Is Seidl's plan optimal for three particles with a Gaussian repulsion?

On a continuous line, the unit cells from x = 0 to 10 have constant densities ρ = A 0.05, B 0.05, C 0.1, D 0.1, E 0.2, F 0.35, G 0.7, H 0.45, J 0.45, K 0.55. Pairs at distance d repel with w = exp(−d²/49). V is the least mean repulsion of any plan, a joint distribution of the 3 positions with density ρ.

Bounds on V are rounded outwards (lower ones down, upper ones up), and percentages come from the printed numbers. Numbers after “at least” are rounded down, and those after “within” up, as is the constant κ.

With ∫xρ = 20.5 and ∫x²ρ = 153.900, the mean d² of a pair is at most (153.900 − 420.25/3) ≈ 13.82, which would need a fixed centre of mass. As w is falling and convex in d², V ≥ 2.262.

The running totals of ρ are 0.05, 0.1, 0.2, 0.3, 0.5, 0.85, 1.55, 2, 2.45, 3. Seidl's plan puts particles where they reach t, t + 1 and t + 2, for t uniform in (0, 1), moving linearly through
t | positions | repulsion, at the unrounded positions
0 | 0, 6.21, 8 | 1.663
0.05 | 1, 6.29, 8.11 | 1.856
0.1 | 2, 6.36, 8.22 | 2.064
0.2 | 3, 6.5, 8.44 | 2.251
0.3 | 4, 6.64, 8.67 | 2.428
0.45 | 4.75, 6.86, 9 | 2.516
0.5 | 5, 6.93, 9.09 | 2.547
0.55 | 5.14, 7, 9.18 | 2.556
0.85 | 6, 7.67, 9.73 | 2.615
1 | 6.21, 8, 10 | 2.605
Integrating over t gives V ≤ 2.427973. The plan would be optimal if w were convex in d, but w is concave below d ≈ 4.95. The tangent at d = 7.85 stays under w down to 0, and using it on that stretch makes w convex and gives V ≥ 2.158710. The two differ because neighbours come within 1.67.

A plan on cell centres becomes a continuous one, with the same distances, when all particles slide together across their cells. This one gives V ≤ 2.393:
probability | cells | d | repulsion, rounded
0.05 | AHJ | 7, 8, 1 | 0.368 + 0.271 + 0.980 = 1.619
0.05 | BHJ | 6, 7, 1 | 0.480 + 0.368 + 0.980 = 1.828
0.1 | CHJ | 5, 6, 1 | 0.600 + 0.480 + 0.980 = 2.060
0.1 | DHJ | 4, 5, 1 | 0.721 + 0.600 + 0.980 = 2.301
0.05 | EGK | 2, 5, 3 | 0.922 + 0.600 + 0.832 = 2.354
0.15 | EHK | 3, 5, 2 | 0.832 + 0.600 + 0.922 = 2.354
0.35 | FGK | 1, 4, 3 | 0.980 + 0.721 + 0.832 = 2.533
0.15 | GGJ | 0, 2, 2 | 1.000 + 0.922 + 0.922 = 2.844

For a lower bound, take any plan and round each coordinate up or down at random, independently and without bias, to a mesh of spacing h. That adds a variance of h²/6 on average, so if w″ ≤ κ the repulsion rises by at most κh²/6 for each pair, or κh²/2 in all. Here w″ peaks at d² = 73.5, and κ = 0.0183 suffices. Whatever the plan, each cell's weight goes equally to its ends, giving node occupations m. So for any potential u on the nodes, the rounded plan costs at least the mesh bound, Σmu + min(repulsion − Σu), minimized over all their configurations. For h = 1, with an optimal u rounded:
x = 0, 1, 2, 3, 4, 5, 6, 7, 8, 9, 10: m = 0.025, 0.05, 0.075, 0.1, 0.15, 0.275, 0.525, 0.575, 0.45, 0.5, 0.275; u = 0, 0.194, 0.418, 0.659, 0.901, 1.111, 1.276, 1.353, 1.3, 1.16, 0.949
Rounded down, Σmu is 3.4214 and the minimum is −1.0599, with particles at 4, 7 and 9.

Finer meshes, with upper bounds from sliding plans across cells of side h (the best of which stands for V in gap/V), give
h | nodes | mesh bound | κh²/2, rounded up | V ≥ | V ≤ | gap/V | time
1 | 11 | 2.361 | 0.010 | 2.351 | 2.393 | 1.8% | 0.02 s
1/2 | 21 | 2.3754 | 0.0023 | 2.3731 | 2.3825 | 0.40% | 0.02 s
1/4 | 41 | 2.37830 | 0.00058 | 2.37772 | 2.38009 | 0.10% | 0.04 s
1/8 | 81 | 2.37908 | 0.00015 | 2.37893 | 2.37953 | 0.025% | 0.1 s
1/16 | 161 | 2.379275 | 0.000036 | 2.379239 | 2.379388 | 0.0063% | 0.5 s
1/32 | 321 | 2.379326 | 0.000009 | 2.379317 | 2.379355 | 0.0016% | 4 s

In the finest mesh plan, particles can coincide, and the centre of mass has variance 0.26, against 0.77 in Seidl's. A particle's mean distance to its nearest neighbour, by its cell, is (uncertified)
cell | A | B | C | D | E | F | G | H | J | K
Seidl's plan | 5.75 | 4.82 | 3.93 | 3.07 | 2.29 | 1.78 | 1.91 | 1.75 | 1.96 | 2.10
mesh plan | 7.13 | 6.38 | 5.43 | 4.06 | 2.65 | 1.05 | 0.71 | 1.01 | 0.88 | 2.93

The best of these bounds are 2.379317 ≤ V ≤ 2.379355, so Seidl's plan is too high by at least 2.0%. Changing the range in w = exp(−d²/s), and taking the better of the mesh h = 1/16 and the bounds from Seidl's plan:
s | V ≥ | V ≤ | Seidl's plan | which is
4 | 0.66514 | 0.66552 | 0.66552 | within 0.058%, but not proved optimal
16 | 1.6867 | 1.6871 | 1.7323 | too high by at least 2.6%
121 | 2.7061 | 2.7063 | 2.7394 | too high by at least 1.2%
441 | 2.9104 | 2.9106 | 2.9238 | too high by at least 0.45%